Proving the ground-state spin of a tetrahedron of two-orbital ions with nine electrons as the crystal field varies

The cluster has eight orbitals and nine electrons, with model parameters in eV:
- ions A, B, C and D: orbitals a and b at ε = 0, with b raised by 0.5; U = 4, J = 0.8
Each atom has Σ εᵢnᵢ + U Σ nᵢ↑nᵢ↓, plus Kanamori's (U − 5J/2)nᵢnⱼ − 2J Sᵢ·Sⱼ + J(c†ᵢ↑c†ᵢ↓cⱼ↓cⱼ↑ + h.c.) for each pair of its orbitals. The hopping −t Σσ (c†ᵢσ cⱼσ + h.c.) has t = 0.4 for A(a)–B(a), B(a)–C(a), C(a)–D(a), A(a)–D(a), A(a)–C(a) and B(a)–D(a).

Let H(λ) be this Hamiltonian with λ eV added to the levels of A(b), B(b), C(b) and D(b). E(S) is the finite model's lowest energy with nine electrons and total spin S. Which spin is lowest at each point of 1.5 ≤ λ ≤ 4?

Lower bounds are rounded down (after a tiny safety margin that can shift even round values), intervals where the spin is proved are rounded inwards, and those that contain a crossing outwards. Percentages come from the printed intervals.

Values on a grid prove nothing in between, but each E is a minimum of functions linear in λ, and so is concave. It therefore lies above the chord through any two lower bounds, between their points, and below the straight line ⟨H(λ)⟩ of any one trial state, whose slope is that state's occupation of the raised orbitals. The lower bounds below come from verified Cholesky factorizations (the numbers of multiplets are 2352 for S = 1/2 and eight for S = 7/2; 19 s in all), and the lines from the lowest state at each point, rounded upwards.

λ | E(1/2) ≥ | line above E(1/2) | E(7/2) ≥ | line above E(7/2) | other spins ≥
1.5 | 20.0294 | 14.0295 + 4.0001λ | 19.5999 | 13.6001 + 4.0001λ | 19.7337
2 | 22.0294 | 14.0295 + 4.0001λ | 21.5999 | 13.6001 + 4.0001λ | 21.7337
2.178 | 22.3154 | 19.8351 + 1.1389λ | 22.3119 | 13.6001 + 4.0001λ | 22.3127
2.18 | 22.3177 | 19.8356 + 1.1387λ | 22.3199 | 13.6001 + 4.0001λ | 22.3180
2.2 | 22.3404 | 19.8403 + 1.1365λ | 22.3999 | 13.6001 + 4.0001λ | 22.3598
4 | 24.2858 | 20.0941 + 1.048λ | 29.5999 | 13.6001 + 4.0001λ | 26.0571

The lines above E(1/2) from λ = 2.2 and 4 meet at λ ≈ 2.8678, at a height of 23.0996. The nearest rival chord, under the other spins, is at 23.7315 there and clears both ends too, so S = 1/2 on that whole interval. Between λ = 4 and 2.2, the chord under the other spins minus the line 20.0941 + 1.048λ above E(1/2) goes from 1.7710 to −0.0399, which gives S = 1/2 from 4 down to 2.240. The points were chosen one at a time, each near the middle of a long stretch that was still open. Using every interval's chords and the lines from its two ends, they decide this much:

point added | proved | share of the range left open
1.5 and 4 | S = 7/2 on (1.5, 1.59); S = 1/2 on (2.81, 4) | 49%
2 | S = 7/2 on (1.5, 2.07); S = 1/2 on (2.41, 4) | 14%
2.2 | S = 7/2 on (1.5, 2.153); S = 1/2 on (2.191, 4) | 1.5%
2.18 | S = 7/2 on (1.5, 2.1769); S = 1/2 on (2.18, 4) | 0.12%
2.178 | S = 7/2 on (1.5, 2.1782); S = 1/2 on (2.18, 4) | 0.072%

The octet and the doublet cross somewhere in 2.1782 ≤ λ ≤ 2.1800. At λ = 2.18 their lines' slopes are 4.0001 and 1.1387, so raising λ favours the doublet.